Two-electron density-matrix bounds for AsO⁺, (6e, 5o)

The bond length is set to 1.56 Å. H is the Coulomb Hamiltonian of 6 electrons in the 5 natural orbitals of a ¹A₁ CASSCF/cc-pVTZ solution, with 17 inner orbitals (10 a₁, 1 a₂, 3 b₁, 3 b₂) kept full. This finite model is defined by its integrals in double precision, and its lower bounds say nothing about the continuum.

Orbitals (C2v labels; main atomic weights):
1 (a₁): σ on As; As 4s 68%, O 2s 12%
2 (b₁), 3 (b₂): π; O 2p 73%, As 4p 25%
4 (b₁), 5 (b₂): π*; As 4p 66%, O 2p 25%

The determinant Φ with occupations |22200⟩ lies at −2308.7847 hartree. E is H's lowest singlet eigenvalue, in millihartree (mEh) from there, and −E will be called the correlation energy. How closely does each positivity condition bound E, and what does it forbid?

Energy bounds are rounded outwards (lower ones down, upper ones up). The gaps and percentages that follow come from the printed numbers, and are rounded down where marked ≥.

⟨H⟩ is linear in the one- and two-electron density matrices (the moments), so its minimum under conditions that every state obeys is a lower bound, here certified in interval arithmetic. The minimizing moments are called the optimum. With annihilators a, occupations n = a†a and their total N, ⟨B†B⟩ ≥ 0 for any linear combination B of monomials aa (D), a†a† (Q) or a†a (G). For aaa (T1) or a†aa (T2), the three-electron terms cancel in ⟨B†B + BB†⟩ ≥ 0. The moments are spin-invariant, and obey the sum rules ⟨X(N − 6)⟩ = ⟨XS_z⟩ = 0 for X = 1 or a†a. So the 6 electrons form 6 singlet and 9 triplet pairs, and the 4 holes 3 and 3. The 70 distinct moments fill blocks of these sizes.
operators | A₁ | A₂ | B₁ | B₂
D, Q, spin 0 | 7 | 4 | 2 | 2
D, Q, spin 1 | 2 | 4 | 2 | 2
G, spin 0 | 9 | 8 | 4 | 4
G, spin 1 | 9 | 8 | 4 | 4
T1, spin 1/2 | 8 | 8 | 12 | 12
T1, spin 3/2 | 2 | 4 | 2 | 2
T2, spin 1/2 | 25 | 24 | 38 | 38
T2, spin 3/2 | 10 | 12 | 14 | 14

H couples Φ by V = 255 mEh to a function with occupations |21111⟩ that lies Δ = 1072 above it, so those two alone reach about Δ/2 − √(V² + Δ²/4) = −58. Full CI (18 ¹A₁ functions) gives a state Ψ with the leading weights |22200⟩ 0.919, |21111⟩ 0.030, |20220⟩ 0.022, |22002⟩ 0.022, |20022⟩ 0.0018, |02220⟩ 0.0018 and occupations 1.992, 1.920, 1.920, 0.084, 0.084. Ψ proves E ≤ −100.928 and is numerically exact, so a lower bound's gap to that is its own slack. Among cheaper upper bounds, CISD (11 functions) gives −94.3 and CISDT (15 functions) gives −97.6.

In the ladder, Pauli caps each spin orbital at one electron. An eigenvalue is the least value of a condition's mean square over B with coefficients of norm 1, and the last column has those below −10⁻⁵ of the next two conditions, at each optimum.
conditions | E ≥ | gap | gap over −E | seconds | eigenvalues
D | −1547 | 1446.072 | 1433% | 0.01 | Q −2.0, G −4.2
D+Pauli | −1245 | 1144.072 | 1134% | 0.01 | Q −1.0, G −2.8
DQ | −364 | 263.072 | 261% | 0.02 | G −0.65, T1 −0.31
DG | −120.21 | 19.282 | 19% | 0.03 | Q −0.061, T1 −0.028
DQG | −106.02 | 5.092 | 5.0% | 0.03 | T1 −0.0046, T2 −0.0072
DQG+T1 | −104.67 | 3.742 | 3.7% | 0.05 | T2 −0.0033
DQG+T2 | −102.352 | 1.424 | 1.4% | 0.1 | –
DQG+T1+T2 | −102.352 | 1.424 | 1.4% | 0.1 | –

D alone lets orbital 1 [σ on As] hold 3.00 electrons, and Pauli closes 21% of the D gap.

The D+Pauli optimum violates Q, for example on orbital 1 [σ on As]. For B = a†₁↑a†₁↓, B†B = (1−n₁↑)(1−n₁↓) = 1 − n₁↑ − n₁↓ + n₁↑n₁↓ has the mean 0.004 in Ψ, but −1.000 in that optimum. In all, Q closes 77% of the D+Pauli gap. Imposing this inequality alone gives E ≥ −966, or 32% of the gain from Q.

The DQ optimum violates G, for example on orbitals 2, 3 [π] and 4, 5 [π*]. Take B₁ = a†₅↑a₃↑, B₂ = a†₅↓a₃↓ and B₃ = a†₂↑a₄↑.
rounded mean of | Ψ | DQ
B₁†B₁ = n₃↑(1−n₅↑) = n₃↑ − n₃↑n₅↑ | 0.957 | 0.838
B₂†B₂ = n₃↓(1−n₅↓) = n₃↓ − n₃↓n₅↓ | 0.957 | 0.838
B₃†B₃ = (1−n₂↑)n₄↑ = n₄↑ − n₂↑n₄↑ | 0.039 | 0.161
B₁†B₂ = a†₃↑a₅↑a†₅↓a₃↓ = −a†₃↑a†₅↓a₅↑a₃↓ | 0.013 | 0.005
B₁†B₃ = a†₃↑a₅↑a†₂↑a₄↑ = a†₂↑a†₃↑a₅↑a₄↑ | 0.066 | 0.359
B₂†B₃ = a†₃↓a₅↓a†₂↑a₄↑ = a†₂↑a†₃↓a₅↓a₄↑ | 0.098 | 0.361
For B = B₁ + B₂ − 2B₃, the last column gives ⟨B†B⟩ = 0.838 + 0.838 + 4×0.161 + 2×0.005 − 4×0.359 − 4×0.361 = −0.550, against 1.440 in Ψ. In all, G closes 98% of the DQ gap. Imposing this 3×3 block alone gives E ≥ −340, or 9.3% of the gain from G. All of G on these 4 orbitals gives E ≥ −109.37, or 99% of that gain.

The DG optimum violates Q, for example on orbitals 1 [σ on As], 2 [π] and 4 [π*]. Take B₁ = a†₄↑a†₄↓, B₂ = a†₂↑a†₂↓ and B₃ = a†₁↑a†₁↓.
rounded mean of | Ψ | DG
B₁†B₁ = (1−n₄↑)(1−n₄↓) = 1 − n₄↑ − n₄↓ + n₄↑n₄↓ | 0.943 | 0.939
B₂†B₂ = (1−n₂↑)(1−n₂↓) = 1 − n₂↑ − n₂↓ + n₂↑n₂↓ | 0.025 | 0.025
B₃†B₃ = (1−n₁↑)(1−n₁↓) = 1 − n₁↑ − n₁↓ + n₁↑n₁↓ | 0.004 | 0.011
B₁†B₂ = a₄↓a₄↑a†₂↑a†₂↓ = a†₂↑a†₂↓a₄↓a₄↑ | −0.148 | −0.172
B₁†B₃ = a₄↓a₄↑a†₁↑a†₁↓ = a†₁↑a†₁↓a₄↓a₄↑ | −0.042 | −0.125
B₂†B₃ = a₂↓a₂↑a†₁↑a†₁↓ = a†₁↑a†₁↓a₂↓a₂↑ | 0.007 | −0.003
For B = B₁ + 3B₂ + 3B₃, the last column gives ⟨B†B⟩ = 0.939 + 9×0.025 + 9×0.011 − 6×0.172 − 6×0.125 − 18×0.003 = −0.573, against 0.190 in Ψ. In all, Q closes 74% of the DG gap. Imposing this 3×3 block alone gives E ≥ −116.31, or 27% of the gain from Q. All of Q on these 3 orbitals gives E ≥ −116.30, or 28% of that gain.

The DQG optimum violates T1, for example on orbitals 2, 3 [π] and 4, 5 [π*]. Take B₁ = a₄↑a₃↓a₃↑ and B₂ = a₅↓a₃↑a₂↑ (braces are anticommutators).
rounded mean of | Ψ | DQG
{B₁†, B₁} = n₃↑n₃↓n₄↑ + (1−n₃↑)(1−n₃↓)(1−n₄↑) = 1 − n₃↑ − n₃↓ − n₄↑ + n₃↑n₃↓ + n₃↑n₄↑ + n₃↓n₄↑ | 0.0458 | 0.0517
{B₂†, B₂} = n₂↑n₃↑n₅↓ + (1−n₂↑)(1−n₃↑)(1−n₅↓) | 0.0109 | 0.0080
{B₁†, B₂} = −[n₃↑ + (1−n₃↑)]a†₃↓a†₄↑a₅↓a₂↑ = −a†₃↓a†₄↑a₅↓a₂↑ | −0.0199 | −0.0227
In the last column the cross term's size exceeds the Cauchy–Schwarz limit √(0.0517×0.0080) = 0.0203. For B = B₁ + 2B₂, ⟨B†B + BB†⟩ = 0.0517 + 4×0.0080 − 4×0.0227 = −0.0071, against 0.0098 in Ψ. In all, T1 closes 27% of the DQG gap. Imposing this 2×2 block alone gives E ≥ −105.93, or 6.7% of the gain from T1. All of T1 on these 4 orbitals gives E ≥ −105.42, or 44% of that gain.

The DQG optimum violates T2, for example on orbitals 3 [π] and 4, 5 [π*]. Take B₁ = a†₄↓a₅↑a₃↓ and B₂ = a†₄↑a₅↑a₃↑.
rounded mean of | Ψ | DQG
{B₁†, B₁} = n₃↓(1−n₄↓)n₅↑ + (1−n₃↓)n₄↓(1−n₅↑) = n₄↓ − n₃↓n₄↓ + n₃↓n₅↑ − n₄↓n₅↑ | 0.0116 | 0.0071
{B₂†, B₂} = n₃↑(1−n₄↑)n₅↑ + (1−n₃↑)n₄↑(1−n₅↑) | 0.0045 | 0.0015
{B₁†, B₂} = −[n₅↑ + (1−n₅↑)]a†₃↓a†₄↑a₄↓a₃↑ = −a†₃↓a†₄↑a₄↓a₃↑ | −0.0042 | −0.0061
In the last column the cross term's size exceeds the Cauchy–Schwarz limit √(0.0071×0.0015) = 0.0033. For B = B₁ + B₂, ⟨B†B + BB†⟩ = 0.0071 + 0.0015 − 2×0.0061 = −0.0036, against 0.0077 in Ψ. In all, T2 closes 72% of the DQG gap. Imposing this 2×2 block alone gives E ≥ −105.94, or 2.2% of the gain from T2. All of T2 on these 3 orbitals gives E ≥ −105.74, or 7.6% of that gain.

The DQG+T1 optimum violates T2, for example on orbitals 2, 3 [π] and 4 [π*]. Take B₁ = a†₃↓a₃↑a₂↑ and B₂ = a†₄↓a₄↑a₂↑.
rounded mean of | Ψ | DQG+T1
{B₁†, B₁} = n₂↑n₃↑(1−n₃↓) + (1−n₂↑)(1−n₃↑)n₃↓ = n₃↓ + n₂↑n₃↑ − n₂↑n₃↓ − n₃↑n₃↓ | 0.00913 | 0.01068
{B₂†, B₂} = n₂↑n₄↑(1−n₄↓) + (1−n₂↑)(1−n₄↑)n₄↓ | 0.00202 | 0.00200
{B₁†, B₂} = [n₂↑ + (1−n₂↑)]a†₃↑a†₄↓a₄↑a₃↓ = a†₃↑a†₄↓a₄↑a₃↓ | 0.00420 | 0.00482
In the last column the cross term's size exceeds the Cauchy–Schwarz limit √(0.01068×0.00200) = 0.00462. For B = B₁ − 2B₂, ⟨B†B + BB†⟩ = 0.01068 + 4×0.00200 − 4×0.00482 = −0.00060, against 0.00041 in Ψ. In all, T2 closes 62% of the DQG+T1 gap. Imposing this 2×2 block alone gains next to nothing. All of T2 on these 3 orbitals gives E ≥ −104.65, or 0.9% of the gain from T2.

The optima's moments, here and above, are uncertified. In this selection, n with no arrow counts both spins, and S is an orbital's spin.
rounded mean of | Ψ | DQG+T1+T2 | DQG+T1 | DQG | DQ
n₁ | 1.992 | 1.992 | 1.992 | 1.990 | 1.994
n₂, n₃ | 1.920 | 1.916 | 1.912 | 1.910 | 1.679
n₄, n₅ | 0.084 | 0.088 | 0.093 | 0.095 | 0.324
a†₄↑a†₄↓a₂↓a₂↑ | −0.148 | −0.150 | −0.155 | −0.159 | −0.358
a†₄↑a†₄↓a₁↓a₁↑ | −0.042 | −0.042 | −0.044 | −0.049 | −0.043
a†₅↑a†₅↓a₂↓a₂↑ | −0.018 | −0.017 | −0.019 | −0.011 | 0.003
S₂·S₄ | −0.020 | −0.020 | −0.023 | −0.021 | −0.008
S₂·S₃ | −0.009 | −0.010 | −0.010 | −0.014 | −0.001

So −102.352 ≤ E ≤ −100.928. CISD provably holds at least 94.3/106.02 ≥ 88.9% of the correlation energy by DQG, and 94.3/102.352 ≥ 92.1% by DQG+T1+T2.